Raising a lower bound a few operators at a time: 5 electrons in 4 orbitals of NC···Cl···SCH₃ with Cl 2.47 Å from C2 and 2.30 Å from S

The reacting complex NC···Cl···SCH₃, with Cl 2.47 Å from C2 and 2.30 Å from S, in a straight line. We keep 5 electrons in 4 atom-centred combinations of ROHF/6-31G* orbitals of the doublet, and freeze the other 50. They are 1 = p(Cl→S), 2 = p(S→Cl), 3 = pz(S), 4 = sp(C2).

Let a_p and b_p remove an up and a down electron from orbital p, and E_pq = a_p†a_q + b_p†b_q. Then H = Σ h_pq E_pq + ½ Σ (pq|rs) (E_pq E_rs − δ_qr E_ps) is defined by these rounded integrals, with h_pq = h_qp and (pq|rs) = (qp|rs) = (rs|pq). Any others are set to zero. That can drop small repulsion integrals, apart from their mean field, which we add to h. With that and the rounding, this H is only a model of the active space. Energies are in millihartree.
h11 = −1700, h22 = −1729, h33 = −1643, h44 = −1271, h12 = −182, h14 = 94, h24 = 4
(11|11) = 582, (11|22) = 297, (11|33) = 243, (11|44) = 245, (22|22) = 516, (22|33) = 437, (22|44) = 129, (33|33) = 479, (33|44) = 120, (44|44) = 661
(12|12) = 9, (14|14) = 2, (23|23) = 30
(11|12) = 14, (11|14) = 6, (22|12) = 12, (22|14) = 3, (22|24) = −3, (33|12) = 2, (33|14) = 2, (33|24) = −3, (44|12) = −4, (44|24) = −8

E₀ is the lowest energy of this finite-basis H for 5 electrons with total spin 1/2. ⟨H⟩ is linear in the moments γ_pq = ⟨E_pq⟩ and Γ(pq|rs) = ⟨E_pq E_rs⟩ − δ_qr γ_ps, the spin-free one- and two-electron reduced density matrices (RDMs). As H is real, we can take the state to be real, with γ_pq = γ_qp and Γ(pq|rs) = Γ(rs|pq) = Γ(qp|sr). Minimizing ⟨H⟩ over all values of the moments that meet a chosen set of necessary conditions is a semidefinite program, and gives a lower bound (the variational 2-RDM method, or bootstrap).

Our operators are the excitations E_pq, the triplet excitations M_pq = √6 b_p†a_q, the singlet pairs S_pq = b_q a_p + b_p a_q, the triplet pairs T_pq = √6 a_q a_p, the hole pairs S† and T†, and c_p = √2 a_p and c†. The square roots only clear fractions. Averaging a state over all directions of its spin leaves γ and Γ unchanged, so we always do so, for trial states too. Then γ and Γ determine the averages of our operators' products. Normal ordering gives
⟨E_pq†E_rs⟩ = δ_pr γ_qs + Γ(qp|rs)
⟨M_pq†M_rs⟩ = 3δ_pr γ_qs − Γ(qp|rs) − 2Γ(qs|rp)
⟨S_pq†S_rs⟩ = Γ(pr|qs) + Γ(ps|qr)
⟨T_pq†T_rs⟩ = Γ(pr|qs) − Γ(ps|qr)
For holes, add 2δ_pq w_rs + 2δ_rs w_pq − δ_ps w_rq − δ_rq w_ps to each Γ(pq|rs), where w = δ − γ.

The N-representability conditions that we impose are:
- Sum rules, two for the number of electrons and one for the total spin: R = Σ γ_pp − 5, R_pq = Σ_r Γ(pq|rr) − 4γ_pq and V = Σ Γ(pq|qp) + 4 are zero.
- Box bounds: 0 ≤ γ_pp ≤ 2, 0 ≤ Γ(pp|qq) ≤ 4, and any other γ is within ±1 and Γ within ±2.
- ⟨A†A⟩ ≥ 0 for each single operator A above.
- The square O†O has ⟨O†O⟩ ≥ 0 for every real combination O of the operators in a chosen basis, so that their moment matrix ⟨A†B⟩ is positive semidefinite. It has a block for each type of operator, and the constant 1 counts as type E. Complete blocks give the P (S, T), Q (S†, T†) and G (E, M) conditions.

This H is small enough to diagonalize, so we do that first. To make a trial state, we take the main kets of the exact lowest state, and optimize and round their amplitudes. This trial state, which we don't normalize, gives an upper bound. In its kets, pq creates the singlet pair a_p†b_q† + a_q†b_p†, pp creates a_p†b_p†, and a lone p creates a_p†.
ψ = 50|11 33 4⟩ + 43|12 33 4⟩ + 23|22 33 4⟩ + 13|11 33 2⟩ + 12|33 44 1⟩ + 11|33 44 2⟩ − 9|14 33 2⟩ − 5|22 33 1⟩ − 4|11 22 4⟩
Its energy is U ≈ −5540.161, and its correlation energy, counted from the determinant of its most occupied natural orbitals, is 21. The orbitals hold 1.25, 0.75, 2.00 and 1.01 electrons, each rounded separately. By the gap we mean U minus the lower bound, and by a gain or loss a rise or fall of the lower bound. We also solve with complete blocks beforehand, and use that bound and E₀ to judge our progress and decide when to stop.

We start with the operators that come nearest to annihilating ψ, those whose ⟨A†A⟩ in ψ is under 0.2 times its average over all states with this number and spin:
Block E: E31, E32, E34
Block M: M31, M32, M33, M34
Block S: S22, S44
Block S†: S13†, S23†, S33†, S34†, S44†
Block T: T12
Block T†: T13†, T23†, T34†
Block c†: c3†
The bound is then −6147.

At each step we look for single operators or small groups that would rule out the current minimizer, and shortlist them, mainly by cheap estimates that use ψ. We try each candidate by solving again, and keep the one that raises the bound most per operator. Those that we show or work through are picked afterwards: the winner, and a sample that favours large gains and violations. Choices are made before rounding, and ties or very near ties are broken arbitrarily. Gains, losses and computed bounds follow from the rounded gaps, so a very small gain or loss shows as zero. Moments, matrix entries, weights and other diagnostics are each rounded from unrounded values, so they can disagree in the last digits, or show as zero when small. Numbers are computed in floating point unless they are called proved. Proved bounds are rounded outwards, and the windows between them come from the printed numbers, as do percentages. By the minimizer we mean the optimal moments, taken near their analytic centre if they aren't unique.

In tables, O combines the new operators, and perhaps some already in the basis, so that its square has a negative average at the minimizer.

Steps 1 to 5, showing only what we keep:
step | gap | add | O | ⟨O†O⟩ | in ψ | gain
1 | 607 | S22† | S22† + S33† | −8.0 | 1.1 | 60
2 | 547 | c1†, c2† | c1† + 0.8 c2† | −0.46 | 0.15 | 90
3 | 457 | S24 | S22 − 0.9 S24 | −6.2 | 0.50 | 42
4 | 415 | c4† | c1† − 0.8 c4† | −0.45 | 1.0 | 39
5 | 376 | S24† | S22† + 0.7 S24† | −2.0 | 1.4 | 76

The dual solution is a certificate: it writes ⟨H⟩ as the bound plus nonnegative terms, such as weighted squares. A term's slack is its value in ψ, so the slacks add up to the gap and show where the bound, or ψ, falls short. In a tight certificate, an operator's square can therefore have a large weight only if the operator nearly annihilates ψ. A certificate's split into squares isn't unique, so squares that we quote in different places can come from different splits.

Step 6. The gap is 300. We try 22 candidates, and show 13.
Slack in each block or other part of the certificate, leaving out any that rounds to zero: box bounds 95, single operators 70, S 20, S† 87, c† 28.
(a) The minimizer has Γ(12|12) = −2 (0.28 in ψ; coefficient 9 in ⟨H⟩, counting every term with this moment), Γ(12|44) = 2 (0.88 in ψ; coefficient −8 in ⟨H⟩), Γ(12|21) = −0.92 (0.51 in ψ; coefficient 9 in ⟨H⟩), γ11 = 1, γ22 = 1.23, γ44 = 1.25 and Γ(44|44) = 0.53. For O = E12 + E21 − 0.8 E44,
⟨O†O⟩ = [γ22 + Γ(12|21)] + [γ11 + Γ(12|21)] + 0.64[γ44 + Γ(44|44)] + 2Γ(12|12) − 3.2Γ(12|44) = 0.31 + 0.08 + 1.14 − 4.00 − 6.40 = −8.87, against 1.4 in ψ.
Adding E12, E21 and E44 gains 52, though none of them helps alone.
(b) The minimizer has Γ(14|14) = −2 (0.04 in ψ; coefficient 2 in ⟨H⟩) and Γ(11|11) = 0. For O = S11† + S44†,
⟨O†O⟩ = [4 − 4γ11 + 2Γ(11|11)] + [4 − 4γ44 + 2Γ(44|44)] + 4Γ(14|14) = 0.00 + 0.06 − 8.00 = −7.94, against 0.56 in ψ.
Adding S11† gains 22.
Gains from other candidates: E11 and E14 → 17; E11, E14 and E41 → 21; M11, M12 and M41 → 22; M11, M41 and M44 → 24; M12 and M21 → 12; M41 and M44 → 14; S11 → 20; S14 → 9; S12† → 4; S14† → 17; T13, T23 and T34 → 31.
We keep S11†, which puts a singlet pair into p(Cl→S). The new certificate has S11† in the square of S11† + 0.04 S22† + …, with weight 52, and its cross terms with S11† supply all of the coefficient 9 of Γ(12|12) in ⟨H⟩.

Step 7. The gap is 277.7. We try 22 candidates, and show 7.
(a) The minimizer has Γ(11|14) = −2 (−0.17 in ψ; coefficient 12 in ⟨H⟩), Γ(14|44) = 2 (−0.16 in ψ; coefficient 0 in ⟨H⟩), γ14 = −0.87 (−0.27 in ψ; coefficient 188 in ⟨H⟩), γ11 = 1.00, γ44 = 1.25, Γ(11|11) = 0, Γ(11|44) = 1.03, Γ(14|41) = −0.37 and Γ(44|44) = 0.53. For O = E14 + 0.9 E11 − 0.6 E44,
⟨O†O⟩ = [γ44 + Γ(14|41)] + 0.81[γ11 + Γ(11|11)] + 0.36[γ44 + Γ(44|44)] + 1.8[γ14 + Γ(11|14)] − 1.2Γ(14|44) − 1.08Γ(11|44) = 0.88 + 0.81 + 0.64 − 5.17 − 2.40 − 1.11 = −6.35, against 0.58 in ψ.
Adding E11, E14 and E44 gains 24.0, though none of them helps alone.
(b) The minimizer has Γ(11|12) = −2 (0.59 in ψ; coefficient 28 in ⟨H⟩), γ12 = 0.88, γ22 = 1.23, Γ(11|22) = 1.16 and Γ(12|21) = −0.92. For O = S11† + S12†,
⟨O†O⟩ = [4 − 4γ11 + 2Γ(11|11)] + [2 − γ11 − γ22 + Γ(11|22) + Γ(12|21)] + 2[2Γ(11|12) − 2γ12] = 0.00 + 0.01 − 11.52 = −11.51, against 0.3 in ψ.
Adding S12† gains 73.6.
Gains from other candidates: M11, M41 and M44 → 23.6; S11 and S14 → 21.7; S14 → 9.0; S14† → 23.3; c1, c2 and c4 → 7.0.
We keep S12†, which puts a singlet pair into p(Cl→S) and p(S→Cl). The operator S12† + 0.8 S22† puts an electron into the bonding combination of p(Cl→S) and p(S→Cl), φ1 + 0.8φ2 (where φ_p is orbital p), which already holds 1.91 electrons. So its square averages to only 0.054 in ψ, against 1.1 for S12† alone. The new certificate has S12† in the square of S11† + 0.89 S22† + 0.79 S12†, with weight 11, and its cross terms with S12† supply −68 of the coefficient −364 of γ12 in ⟨H⟩.

If a square averages to −v at the minimizer, forcing it up to zero should raise the bound by about kv²/2, where k is its stiffness. A new operator often gains more than that, since it allows other squares too. One extra solve gives the stiffness of every square: 1/k = gᵀ(∇²Φ)⁻¹g, where g is the gradient of that average with respect to the independent moments, and Φ = −μ Σ log det is the interior-point solver's barrier, summed over the blocks and scalar inequalities, at the central path's point with μ = gap/200. These estimates can be a poor guide, so we leave them out at steps where box bounds account for much of the gap.

Step 8. The gap is 204.1. We try 22 candidates, and show 9.
Slack by part: box bounds 24, single operators 48, S 19, S† 86, c† 27.
Terms with most slack, taking at most one from each block: the square of S22† − 0.43 S44† + 0.26 S24† + 0.23 S11† + … with weight 55 has 78; the square of M42 with weight 34 has 44; the square of c1† + 0.67 c2† − 0.46 c4† with weight 224 has 26.
(a) The minimizer has Γ(14|44) = 2 (−0.16 in ψ; coefficient 0 in ⟨H⟩), γ11 = 1.00, γ14 = −0.87, γ44 = 1.24, Γ(11|44) = 1.04, Γ(14|41) = −0.79 and Γ(44|44) = 0.53. For O = S14† − S44†,
⟨O†O⟩ = [2 − γ11 − γ44 + Γ(11|44) + Γ(14|41)] + [4 − 4γ44 + 2Γ(44|44)] − 2[2Γ(14|44) − 2γ14] = 0.01 + 0.10 − 11.48 = −11.37, against 0.2 in ψ.
Adding S14† would give the enlarged matrix the lowest eigenvalue −6.2, whose eigenvector's square has stiffness 5.0, which suggests a gain of 96. It gains 23.8.
(b) The minimizer has Γ(11|14) = −2 (−0.17 in ψ; coefficient 12 in ⟨H⟩) and Γ(11|11) = 0. For O = M41 + 0.8 M44 − 0.6 M11,
⟨O†O⟩ = [3γ11 − 2Γ(11|44) − Γ(14|41)] + 0.64[3γ44 − 3Γ(44|44)] + 0.36[3γ11 − 3Γ(11|11)] + 1.6[3γ14 − 3Γ(14|44)] + 3.6Γ(11|14) + 0.96[Γ(11|44) + 2Γ(14|41)] = 1.71 + 1.36 + 1.08 − 13.78 − 7.20 − 0.52 = −17.35, against 3.4 in ψ.
Adding M11, M41 and M44 would give eigenvalue −8.7 and stiffness 2.6, so we expect 98. They gain 23.8, though none of them helps alone.
(c) For O = E41 + 0.8 E11,
⟨O†O⟩ = [γ11 + Γ(14|41)] + 0.64[γ11 + Γ(11|11)] + 1.6Γ(11|14) = 0.21 + 0.64 − 3.20 = −2.35, against 1.8 in ψ.
Adding E11 and E41 would give eigenvalue −1.4 and stiffness 47, so we expect 46. They gain 7.7, though neither helps alone.
Gains from other candidates: E11 and E14 → 16.3; E11, E14 and E44 → 24.7; M41 and M44 → 13.4; S11 and S14 → 22.4; S14 → 9.6; T24 → 3.1.
We keep S14†, which puts a singlet pair into p(Cl→S) and sp(C2).

Step 9. The gap is 180.3. We try 22 candidates, and show 12.
(a) The minimizer has γ24 = 0.78 (0.02 in ψ; coefficient 8 in ⟨H⟩) and γ14 = −0.87 (−0.27 in ψ; coefficient 188 in ⟨H⟩). For A = T24†, B = T12† and C = T14†,
⟨A†A⟩ = 6 − 3γ22 − 3γ44 + Γ(22|44) − Γ(24|42) = 0
⟨A†B⟩ = 3γ14 + Γ(12|24) − Γ(14|22) = −2.28, ⟨B†B⟩ = 6 − 3γ11 − 3γ22 + Γ(11|22) − Γ(12|21) = 1.11
⟨A†C⟩ = −3γ12 + Γ(12|44) − Γ(14|42) = −2.66, ⟨B†C⟩ = −3γ24 + Γ(11|24) − Γ(12|41) = −1.88, ⟨C†C⟩ = 6 − 3γ11 − 3γ44 + Γ(11|44) − Γ(14|41) = 0.91
So O = A + 0.8B + 0.8C has ⟨O†O⟩ = −9.0, against 0.24 in ψ.
Adding T12†, T14† and T24† would give eigenvalue −4.0 and stiffness 3.2, so we expect 26. They gain 71.3, though none of them helps alone.
(b) The minimizer has Γ(11|14) = −0.86 (−0.17 in ψ; coefficient 12 in ⟨H⟩), Γ(11|11) = 0 (0.66 in ψ), Γ(11|12) = 0.88 (0.59 in ψ; coefficient 28 in ⟨H⟩), Γ(11|22) = 1.12, Γ(11|24) = 0.49, Γ(11|44) = 1.04, Γ(12|21) = −0.59, Γ(12|41) = 0.03 and Γ(14|41) = −0.58. For O = S11 − 0.7 S12 + 0.7 S14,
⟨O†O⟩ = 2Γ(11|11) + 0.49[Γ(11|22) + Γ(12|21)] + 0.49[Γ(11|44) + Γ(14|41)] − 2.8Γ(11|12) + 2.8Γ(11|14) − 0.98[Γ(11|24) + Γ(12|41)] = 0.00 + 0.26 + 0.23 − 2.46 − 2.41 − 0.51 = −4.89, against 0.22 in ψ.
Adding S11, S12 and S14 would give eigenvalue −2.8 and stiffness 12, so we expect 47. They gain 98.4, and separately they gain 0.1, 4.1 and 18.1.
(c) The minimizer has γ22 = 1.20 (0.75 in ψ) and Γ(12|44) = 0.17 (0.88 in ψ; coefficient −8 in ⟨H⟩). For A = T24† and B = T14†,
⟨A†A⟩ = 6 − 3γ22 − 3γ44 + Γ(22|44) − Γ(24|42) = 0
⟨A†B⟩ = −3γ12 + Γ(12|44) − Γ(14|42) = −2.66, ⟨B†B⟩ = 6 − 3γ11 − 3γ44 + Γ(11|44) − Γ(14|41) = 0.91
So O = A + 0.8B has ⟨O†O⟩ = −3.7, against 0.54 in ψ.
Adding T14† and T24† would give eigenvalue −2.2 and stiffness 5.8, so we expect 14. They gain 39.1, though neither helps alone.
Gains from other candidates: E11, E12 and E14 → 22.8; E11 and E14 → 4.3; M11, M41 and M42 → 19.1; M24 and M44 → 8.5; M41 and M42 → 7.7; S11 and S14 → 47.1; S14 → 18.1; T13, T23 and T34 → 27.1; c1, c2 and c4 → 7.6.
We keep S11, S12 and S14. The operator S11 − 1.3 S12 takes an electron from the antibonding combination of p(Cl→S) and p(S→Cl), φ1 − 1.3φ2, which holds only 0.09 electrons. So its square averages to only 0.16 in ψ, against 1.3 for S11 alone. The new certificate has S11 in the square of S12 − 0.95 S22 − 0.87 S11 − 0.87 S14 + …, with weight 14.

Step 10. The gap is 81.9. We try 21 candidates, and show 10.
Slack by part: single operators 50, S 5, S† 17, c† 10.
Terms with most slack: the square of T14† with weight 54 has 47; the square of S22† + 0.67 S12† + 0.24 S11† + 0.2 S44† + … with weight 47 has 14; the square of c1† + 0.83 c2† − 0.14 c4† with weight 90 has 10.
(a) The minimizer has γ24 = 0.27 (0.02 in ψ; coefficient 8 in ⟨H⟩) and γ22 = 1.06 (0.75 in ψ). For A = T12† and B = T14†,
⟨A†A⟩ = 6 − 3γ11 − 3γ22 + Γ(11|22) − Γ(12|21) = 0
⟨A†B⟩ = −3γ24 + Γ(11|24) − Γ(12|41) = −0.38, ⟨B†B⟩ = 6 − 3γ11 − 3γ44 + Γ(11|44) − Γ(14|41) = 0
So O = A + B has ⟨O†O⟩ = −0.76, against 1.6 in ψ.
Adding T12† and T14† would give eigenvalue −0.38 and stiffness 30, so we expect 2.2. They gain 2.8, though neither helps alone.
(b) The minimizer has γ44 = 1.15 (1.01 in ψ) and γ22 = 1.06 (0.75 in ψ). For A = T14† and B = T24†,
⟨A†A⟩ = 6 − 3γ11 − 3γ44 + Γ(11|44) − Γ(14|41) = 0
⟨A†B⟩ = −3γ12 + Γ(12|44) − Γ(14|42) = −1.37, ⟨B†B⟩ = 6 − 3γ22 − 3γ44 + Γ(22|44) − Γ(24|42) = 1.07
So O = A + 0.7B has ⟨O†O⟩ = −1.4, against 0.10 in ψ.
Adding T14† and T24† would give eigenvalue −0.93 and stiffness 66, so we expect 29. They gain 52.1, though neither helps alone.
(c) The minimizer has Γ(11|22) = 1.34 (0.62 in ψ), Γ(12|22) = 0.44 (0.28 in ψ; coefficient 24 in ⟨H⟩), γ22 = 1.06, Γ(12|21) = 0.33 and Γ(22|22) = 0.33. For O = M12 + 0.5 M22,
⟨O†O⟩ = [3γ22 − 2Γ(11|22) − Γ(12|21)] + 0.25[3γ22 − 3Γ(22|22)] − 3Γ(12|22) = 0.17 + 0.55 − 1.32 = −0.60, against 0.10 in ψ.
Adding M12 and M22 would give eigenvalue −0.49 and stiffness 75, so we expect 9.0. They gain 14.4, though neither helps alone.
Gains from other candidates: E11, E21 and E33 → 7.8; E21, E22 and E44 → 6.6; M12, M22 and M42 → 14.4; S13 and S23 → 3.6; S13, S23 and S34 → 6.3; T12†, T14† and T24† → 55.1; T12† and T24† → 2.9.
We keep T14† and T24†. The operator T24† + 1.3 T14† puts an electron into the bonding combination of p(S→Cl) and p(Cl→S), φ2 + 1.3φ1, which already holds 1.91 electrons. So its square averages to only 0.21 in ψ, against 2.0 for T24† alone. The new certificate has T24† in the square of T14† + 0.44 T24†, with weight 72, and its cross terms with T24† supply −191 of the coefficient −364 of γ12 in ⟨H⟩.

Step 11. The gap is 29.79. We try 14 candidates, and show 7.
Slack by part: single operators 4.5, E 0.1, S 3.0, S† 10.6, T† 11.6.
The off-diagonal moments that lower the minimizer's energy most, relative to ψ, are γ14 = −0.35 (−0.27 in ψ; coefficient 188 in ⟨H⟩), Γ(11|12) = 0.48 (0.59 in ψ; coefficient 28 in ⟨H⟩), Γ(24|44) = 0.07 (−0.08 in ψ; coefficient −16 in ⟨H⟩) and Γ(24|33) = 0.37 (0.04 in ψ; coefficient −6 in ⟨H⟩).
add | lowest eigenvector of the enlarged matrix | eigenvalue −v | eigenvector's square in ψ | k | kv²/2 | gain
E21, E22, E44 | 0.8 E22 − 0.6 E44 − 0.2 E21 | −0.10 | 0.16 | 310 | 1.6 | 1.17
E22, E44 | 0.7 E22 − 0.7 E44 | −0.053 | 0.24 | 280 | 0.39 | 0.31
M12, M41, M42 | 0.8 M42 − 0.6 M41 + 0.2 M12 + … | −0.16 | 0.19 | 47 | 0.60 | 0.43
M41, M42 | 0.8 M42 − 0.6 M41 + … | −0.13 | 0.17 | 56 | 0.47 | 0.35
M41, M42, M44 | 0.8 M42 − 0.6 M41 − 0.1 M44 + … | −0.20 | 0.10 | 54 | 1.1 | 0.73
S13, S23, S34 | 0.7 S23 − 0.6 S13 − 0.4 S34 | −0.020 | 0.10 | 130 | 0.03 | 0.05
T12† | 0.7 T12† + 0.5 T14† + 0.4 T24† | −0.44 | 0.054 | 12 | 1.2 | 3.00
We keep T12†, which puts a triplet pair into p(Cl→S) and p(S→Cl). The new certificate has T12† in the square of T12† + 0.1 T24† + 0.03 T14†, with weight 38.

Step 12. The gap is 26.79. We try 10 candidates, and show 7.
Terms with most slack: the square of T14† + 0.46 T24† + 0.24 T12† with weight 63 has 12; the square of S22† + 0.87 S12† + 0.43 S44† + 0.4 S11† + … with weight 49 has 9.
(a) The minimizer has Γ(22|44) = 1.28 (0.73 in ψ). For A = E22, B = E44, C = E21 and D = E33,
⟨A†A⟩ = γ22 + Γ(22|22) = 1.13
⟨A†B⟩ = Γ(22|44) = 1.28, ⟨B†B⟩ = γ44 + Γ(44|44) = 1.27
⟨A†C⟩ = γ12 + Γ(12|22) = 1.04, ⟨B†C⟩ = Γ(12|44) = 0.75, ⟨C†C⟩ = γ11 + Γ(12|21) = 1.58
⟨A†D⟩ = Γ(22|33) = 1.33, ⟨B†D⟩ = Γ(33|44) = 1.73, ⟨C†D⟩ = Γ(12|33) = 1.30, ⟨D†D⟩ = γ33 + Γ(33|33) = 3.11
So O = A − B − 0.3C + 0.3D has ⟨O†O⟩ = −0.39, against 0.22 in ψ.
Adding E21, E22, E33 and E44 would give eigenvalue −0.19 and stiffness 470, so we expect 8.5. They gain 7.50.
(b) The minimizer has Γ(22|44) = 1.28 (0.73 in ψ). For A = E22, B = E44 and C = E21,
⟨A†A⟩ = γ22 + Γ(22|22) = 1.13
⟨A†B⟩ = Γ(22|44) = 1.28, ⟨B†B⟩ = γ44 + Γ(44|44) = 1.27
⟨A†C⟩ = γ12 + Γ(12|22) = 1.04, ⟨B†C⟩ = Γ(12|44) = 0.75, ⟨C†C⟩ = γ11 + Γ(12|21) = 1.58
So O = A − 0.8B − 0.3C has ⟨O†O⟩ = −0.23, against 0.29 in ψ.
Adding E21, E22 and E44 would give eigenvalue −0.14 and stiffness 400, so we expect 3.9. They gain 3.14, though none of them helps alone.
Gains from other candidates: E12, E22 and E44 → 4.97; E22 and E44 → 1.05; M41 and M42 → 0.19; M41, M42 and M44 → 0.64; S33 → 0.10.
We keep E21, E22, E33 and E44. To see why E44 and E33 go together, note that E44|12 33 4⟩ = 0.5 E33|12 33 4⟩. So this ket of ψ is annihilated by E44 − 0.5 E33. Its square averages to 0.058 in ψ, against 1.1 for E44 alone. The new certificate has E33 in the square of E44 − 0.86 E22 + 0.38 E21 − 0.36 E33, with weight 42.

Step 13. The gap is 19.29. We try 15 candidates, and show 8.
Off the diagonal, the energy is lowered most by γ14 = −0.35 (−0.27 in ψ; coefficient 188 in ⟨H⟩), Γ(11|12) = 0.54 (0.59 in ψ; coefficient 28 in ⟨H⟩) and Γ(24|44) = −0.02 (−0.08 in ψ; coefficient −16 in ⟨H⟩).
add | eigenvector | −v | in ψ | k | kv²/2 | gain
1 | 0.6 E22 + 0.4 E33 − 0.4 E44 − 0.6 + … | −0.028 | 0.041 | 11000 | 4.3 | 5.79
E11 | 0.5 E22 − 0.5 E44 + 0.5 E33 − 0.4 E11 + … | −0.085 | 0.075 | 980 | 3.5 | 5.79
E12 | 0.7 E44 − 0.7 E22 + 0.2 E21 − 0.2 E12 + … | −0.013 | 0.056 | 7700 | 0.65 | 0.81
E24 | 0.7 E44 − 0.6 E22 + 0.3 E21 + 0.3 E24 + … | −0.038 | 0.044 | 1800 | 1.3 | 2.62
M11, M12 | 0.9 M12 − 0.4 M11 + 0.1 M33 | −0.053 | 0.060 | 21 | 0.03 | 0.07
M11, M12, M14 | 0.9 M12 − 0.4 M11 − 0.2 M14 + 0.1 M33 | −0.13 | 0.046 | 32 | 0.27 | 0.48
M11, M12, M44 | 0.9 M12 − 0.4 M11 − 0.2 M44 + 0.1 M33 | −0.13 | 0.058 | 31 | 0.26 | 0.45
S33 | 0.9 S22 − 0.5 S12 + 0.1 S11 + 0.04 S33 + … | −0.0052 | 0.014 | 71 | <0.01 | 0.04
We keep the constant.

Step 14. The gap is 13.50. We try 16 candidates, and show 6.
Off the diagonal, the energy is lowered most by γ14 = −0.33 (−0.27 in ψ; coefficient 188 in ⟨H⟩), Γ(23|23) = −0.080 (−0.049 in ψ; coefficient 30 in ⟨H⟩), Γ(24|44) = −0.03 (−0.08 in ψ; coefficient −16 in ⟨H⟩) and Γ(12|12) = 0.21 (0.28 in ψ; coefficient 9 in ⟨H⟩).
add | eigenvector | −v | in ψ | k | kv²/2 | gain
E11, E12 | 0.5 E22 − 0.5 E11 − 0.4 E44 + 0.4 E12 + … | −0.052 | 0.015 | 7000 | 9.5 | 7.01
E11, E24 | 0.6 E44 − 0.5 E22 − 0.4 E33 + 0.4 E21 + … | −0.021 | 0.043 | 4900 | 1.1 | 1.79
E12 | 0.5 E22 + 0.2 E33 + 0.2 E12 − 0.8 + … | −0.010 | 0.0091 | 29000 | 1.5 | 7.01
E24, E41 | 0.7 E44 − 0.5 E22 − 0.3 E33 + 0.3 E24 + … | −0.025 | 0.023 | 3400 | 1.1 | 2.67
M11, M21, M41 | 0.7 M11 + 0.7 M21 − 0.3 M41 − 0.03 M33 | −0.034 | 0.039 | 240 | 0.14 | 0.15
S33 | 0.7 S22 − 0.6 S12 + 0.3 S11 + 0.06 S33 + … | −0.015 | 0.013 | 1500 | 0.17 | 0.38
We keep E12, which moves an electron from p(S→Cl) to p(Cl→S).

Step 15. The gap is 6.49. We try 15 candidates.
Terms with most slack: the square of T14† − 0.98 T12† + 0.35 T24† with weight 15 has 1.6; the square of S24† + 0.71 S14† + 0.31 S33† − 0.26 S12† + … with weight 28 has 1.2; the square of E22 + 0.75 E33 + 0.41 E12 − 2.57 + … with weight 237 has 1.1.
As a check, we then solve for each operator not yet in block E, with these gains: E11 → 0.00; E13 → 0.01; E14 → 0.11; E23 → 0.07; E24 → 0.12; E41 → 0.12; E42 → 0.87; E43 → 0.00.
And for each not yet in block S: S13 → 0.00; S23 → 0.00; S33 → 0.40; S34 → 0.00.
The best of these is also the best of our candidates. We keep E42, which moves an electron from p(S→Cl) to sp(C2).

Step 16. The gap is 5.62. We try 8 candidates, and show 5.
add | eigenvector | −v | in ψ | k | kv²/2 | gain
E14 | 0.6 E44 − 0.6 E22 + 0.3 E42 − 0.2 E14 + … | −0.0038 | 0.0032 | 4900 | 0.04 | 0.21
E23 | 0.9 E31 + 0.5 E34 − 0.06 E23 + … | −0.0036 | 0.0028 | 7300 | 0.05 | 0.09
E24 | 0.6 E44 − 0.5 E22 + 0.3 E42 + 0.3 E24 + … | −0.0053 | 0.0070 | 3100 | 0.04 | 0.15
E41 | 0.9 E42 − 0.4 E41 − 0.2 E44 − 0.1 E12 + … | −0.017 | 0.027 | 430 | 0.06 | 0.16
S33 | 0.7 S12 − 0.6 S22 − 0.4 S11 − 0.06 S33 + … | −0.016 | 0.0065 | 2500 | 0.32 | 0.39
We keep S33, which takes a singlet pair from pz(S).

Step 17. The gap is 5.23. We try 7 candidates, and show 4.
Slack by part: E 0.7, S 0.7, S† 1.6, T† 2.2.
Gains from some candidates: E14 → 0.20; E23 → 0.04; E24 → 0.14; E41 → 0.11.
A larger group can help where its members can't. So when progress is slow, we may also add many of a block's operators at once, and repeatedly drop those that the certificate needs least. Of the groups along the way that are small enough for one step (never over 14) and keep over 15% of the gain that the pruning starts with, we take the one that gains most per operator. Blocks that are hardly violated or lack fewer than four operators are left out. A dash means that the operators added gain too little to be worth pruning, or that pruning left no such group.
block | lowest eigenvalue if complete | missing operators | gain from all | group left by pruning | its gain | per operator
E | −0.018 | 7 | 1.09 | E11, E24, E41 | 0.94 | 0.31
M | −0.038 | 12 | 1.06 | M11, M12, M21, M22, M41, M42, M44 | 0.85 | 0.12
We keep E11, E24 and E41.

Step 18. The gap is 4.29. We try 7 candidates, and show 4.
Terms with most slack: the square of E44 + 0.29 E41 − 0.28 E42 − 1.16 + … with weight 167 has 1.5; the square of T12† + 0.19 T24† − 0.13 T14† with weight 71 has 1.2; the square of S44† − 0.86 S14† − 0.66 S24† − 0.41 S33† + … with weight 23 has 0.7.
Gains from some candidates: E13 and E23 → 0.07; E13, E23 and E43 → 0.09; E14 → 0.07; M11, M21, M41 and M44 → 0.49.
We again try pruning whole blocks.
block | lowest eigenvalue if complete | missing operators | gain from all | group left by pruning | its gain | per operator
E | −0.0029 | 4 | 0.15 | – | – | –
M | −0.062 | 12 | 2.63 | M11, M12, M21, M22, M24, M41, M42, M44 | 2.62 | 0.33
We keep M11, M12, M21, M22, M24, M41, M42 and M44.

With 34 operators added, the bound is −5541.828 and the gap is 1.667. We stop here, because little is left to gain in this way.

To judge what completing one block would gain, we can add up kv²/2 over the negative eigenvectors that it would have at the last minimizer:
block | lowest eigenvalue | Σ kv²/2 | gain
E | −0.0050 | 0.26 | 0.266
M | −0.00034 | 0.002 | 0.004
S | 0 | 0 | 0.000
T | 0.035 | 0 | 0.000
Completing every block, which gives all of P, Q and G, would leave a gap of 1.349. Adding the T1 and T2 conditions as well, ⟨O†O + OO†⟩ ≥ 0 for every cubic O, would leave 0.257.

Call an orbital full if it holds over 1.5 electrons in ψ, empty if under 0.5, and otherwise half-full. This is what the bound loses when a whole class of operators is taken out of the basis, leaving aside the constant and any linear operators:
block | takes electrons from | puts them into | operators | loss
E | half-full | half-full | 8 | 23.18
E | half-full | full | 3 | 0.270
E | full | full | 1 | 0.000
M | half-full | half-full | 8 | 2.62
M | half-full | full | 3 | 0.000
M | full | full | 1 | 0.002
S | half-full, half-full | – | 6 | 1.34
S | full, full | – | 1 | 0.015
S† | – | half-full, half-full | 6 | 50.5
S† | – | full, half-full | 3 | 0.604
S† | – | full, full | 1 | 17.13
T | half-full, half-full | – | 1 | 0.000
T† | – | half-full, half-full | 3 | 0.033
T† | – | full, half-full | 3 | 0.173

Every eigenstate is also stationary, with ⟨[H, E_pq]⟩ = 0, which is linear in the same moments.
This is what the most violated of these conditions would have gained at step 1, where the gap was 607 and our choice gained 60:
condition | value at the minimizer | gain
⟨[H, E12]⟩ = 0 | −865 | 7
⟨[H, E14]⟩ = 0 | −1873 | 18
⟨[H, E24]⟩ = 0 | −216 | 2
Imposing them for all p and q gains 25 at that step, 0.016 with the final basis, and 0.000 with complete blocks.

A cheaper search takes the candidate with the highest score per operator at each step, without trying the others. Let −v be the lowest eigenvalue that the candidate's block would have at the minimizer, and s the average in ψ of that eigenvector's square. To offset the factors √6, we divide the violations in blocks M, T and T† by 3 before comparing them. From the same start, each score picks up to 14 operators, and stops sooner if it finds no candidate that fits. These are its picks, and the gap after each:
By the violation v: S14† → 589; S24 → 546; S11 → 528; S12 → 521; S22† → 460; S14 → 273.4; S24† → 262.4; S11† and S12† → 130.1; E12, E21 and E33 → 77.6; E22 and E44 → 56.8.
By the relative violation v/(v + s): S14† → 589; S12 → 581; S24 → 539; S14 → 362; S24† → 356; S11† → 344; S12† → 325; S22† → 173.3; S11 → 130.1; T14† and T24† → 29.79; T12† → 26.79; E23 → 26.74; S33 → 26.66.
By their product v²/(v + s): S14† → 589; S24 → 546; S11† → 536; S12† → 524; S22† → 383; S24† → 379; S14 → 196.3; S12 → 173.3; S11 → 130.1; E12, E21 and E33 → 77.6; T14† and T24† → 29.79.
The search above left 29.79 after 14 operators.

For a proof in whole numbers, we take the conditions that we chose, and leave out operators or split blocks wherever that loses little. We then search for whole numbers near their sum-of-squares certificate for 40⟨H⟩, by lattice reduction and simulated annealing, having found nothing good enough for 20⟨H⟩. Each Gram matrix Z below is given by its lower triangle. It is positive semidefinite, since in Gaussian elimination no pivot is negative, and a zero pivot has only zeros beside it, and so Σ Z_AB ⟨A†B⟩ ≥ 0.

E44: 7494
1: −6747 6183
E22: −2842 2571 1112
E12: −2227 2075 896 766
E11: 1917 −1836 −773 −686 637
E41: 1746 −1518 −631 −450 366 454
E21: 1538 −1411 −600 −492 434 335 328
E24: 1516 −1350 −569 −435 368 364 306 310
E42: −383 260 84 −12 42 −174 −37 −96 176
Pivots: 7494, 109, 33, 1.4, 0.14, 0.36, 0.14, 0.13, 0.28

E31: 661
E34: 445 325
Pivots: 661, 25

M12: 1158
M21: −1064 989
M22: 992 −914 851
M11: −667 623 −573 394
M42: −315 290 −270 182 86
M41: 256 −239 220 −151 −70 58
M24: −206 191 −177 120 56 −46 37
M44: −140 129 −120 81 38 −31 25 17
Pivots: 1158, 11, 0.64, 0.13, 0.23, 0, 0, 0

S44: 425
S14: 201 96
S12: −146 −71 58
S22: 135 65 −51 47
S11: 111 54 −44 38 34
Pivots: 425, 0.94, 3.8, 1.4, 0.25

S11†: 3652
S33†: 0 3065
S44†: −91 0 2779
S14†: −694 0 −1471 939
S22†: −1298 300 −3 297 675
S12†: 236 0 −105 41 112 225
S24†: 609 0 −384 82 −240 22 161
Pivots: 3652, 3065, 2777, 9.4, 79, 0.13, 0.27

S23†: 2457
S34†: 188 828
S13†: −108 −533 398
Pivots: 2457, 814, 55

T12†: 158
T14†: −60 23
Pivots: 158, 0.22

T23†: 253
T34†: −188 149
T13†: −108 88 55
Pivots: 253, 9.3, 2.4

Sum rules: −32593 R + 5315 R11 + 592 R12 + 1402 R14 + 10818 R22 − 992 R24 + 3952 R33 − 129 R44 − 502 V
Subtract the averages of all these from 40⟨H⟩. For example, these coefficients of 40⟨H⟩ split as follows:
γ12: −14560 = −1592 (E) − 9906 (M) − 1340 (S†) + 648 (T†) − 2368 (sum rules) − 2 (remainder)
γ14: 7520 = 1958 (E) + 960 (M) + 9682 (S†) + 528 (T†) − 5608 (sum rules)
Γ(11|12): 1120 = −504 (E) + 264 (M) − 176 (S) + 944 (S†) + 592 (sum rules)
Γ(12|22): 960 = 592 (E) − 468 (M) − 204 (S) + 448 (S†) + 592 (sum rules)
Γ(12|33): 160 = −216 (S†) − 216 (T†) + 592 (sum rules)
Γ(12|44): −320 = −1378 (E) + 302 (M) + 164 (S†) + 592 (sum rules)
Γ(23|32): 1200 = 2457 (S†) − 253 (T†) − 1004 (sum rules)
The remainder is −221668 − 2γ12 − 5γ33 + Γ(22|22), which by the box bounds is at least −221680.
So E₀ ≥ −221680/40. The computed bound was −5541.828, so this shorter proof gives up 0.172.

With the trial state, we have proved −5542.000 ≤ E₀ ≤ −5540.161, a window of 1.839, or 8.8% of ψ's correlation energy. Our earlier diagonalization gave E₀ ≈ −5540.363, so the lower bound is off by 1.637 and the upper by 0.202.